Can the atom dp̄ bind an electron?

With rounded mass ratios and Coulomb forces alone, (d, p̄, e⁻) has masses 3670, 1840 and 1 and charges 1, −1 and −1. In the 3D continuum (ħ = 1),
H = p₁²/7340 + p₂²/3680 + p₃²/2 − 1/r₁₂ − 1/r₁₃ + 1/r₂₃.
E is the bottom of the spectrum at zero total momentum.

Bounds within the proof are rounded outwards (lower ones down, upper ones up), with their coefficients rounded in the safe direction. Percentages come from the printed numbers.

1. Splitting off the atom. The atom's reduced mass is at least 1220, so its ground state φ lies at least 457.5 below its other states. Particle 3, at R from the atom's centre of mass, has a reduced mass M < 1 and feels W = 1/r₂₃ − 1/r₁₃. Write ψ = φ·f(R) + χ, with χ orthogonal to φ at each R. The energy above the atom is then χ's part, f's part and their cross term. Without the repulsion, particle 3's kinetic energy and attraction are at least the hydrogenic −M/2. So χ's part is at least 457‖χ‖².

2. The static potential. In φ, particles 1 and 2 form clouds e^(−7340r) and e^(−3680r) about the centre of mass, so W averages to (3670 + 1/R)e^(−7340R) − (1840 + 1/R)e^(−3680R). With x = 1840R the negative term is x(1 + x)e^(−2x)/(1840R²) < 0.3/(1840R²), so the average is above −0.00017/R².

3. The coupling. With t = r/R, R²/|R − r|² averages over directions to Σ t^(2ℓ)/(2ℓ + 1) for t < 1, and to Σ t^(−2ℓ−2)/(2ℓ + 1) for t > 1. The ℓ = 0 term is at most 1, and the rest integrate over ln r to Σ 1/(2ℓ(ℓ + 1)) = 1/2. A cloud e^(−2x) has the weight 4x³e^(−2x) ≤ 13.5e^(−3) < 0.68 per unit of ln r. So each term of W has a mean square below (1 + 0.68/2)/R², and, as their signs differ, ⟨W²⟩ < 2.68/R². Using up χ's margin, 2|⟨χ|W|φf⟩| ≤ 457‖χ‖² + 0.00587∫f²/R², since 2.68/457 ≤ 0.00587.

4. Hardy's inequality. The kinetic energy of f is at least ∫f²/(8R²), and 0.00017 + 0.00587 < 1/8. So no state lies below the atom, while spreading f out approaches it.

Result: E is exactly the atom's energy, −3670·1840/(2·5510) ≈ −612.8, so nothing binds. The proof uses 4.8% of Hardy's term. It would still work for a third particle of mass 20, as 0.00017 + 2.68/(457.5 − 20/2) ≤ 1/(8·20).

Second case. With rounded mass ratios and Coulomb forces alone, (d, p̄, e⁺) has masses 3670, 1840 and 1 and charges 1, −1 and 1. In the 3D continuum (ħ = 1),
H = p₁²/7340 + p₂²/3680 + p₃²/2 − 1/r₁₂ + 1/r₁₃ − 1/r₂₃.

1. Splitting off the atom. The atom's reduced mass is at least 1220, so its ground state φ lies at least 457.5 below its other states. Particle 3, at R from the atom's centre of mass, has a reduced mass M < 1 and feels W = 1/r₁₃ − 1/r₂₃. So χ's part is at least 457‖χ‖².

2. The static potential. In φ, particles 1 and 2 form clouds e^(−7340r) and e^(−3680r) about the centre of mass, so W averages to (1840 + 1/R)e^(−3680R) − (3670 + 1/R)e^(−7340R). That's positive, as the attracting cloud is the wider.

3. The coupling. As in the last case.

4. Hardy's inequality. The kinetic energy of f is at least ∫f²/(8R²), and 0.00587 < 1/8.

Result: E is exactly the atom's energy, −3670·1840/(2·5510) ≈ −612.8, so nothing binds. The proof uses 4.7% of Hardy's term. It would still work for a third particle of mass 20, as 2.68/(457.5 − 20/2) ≤ 1/(8·20).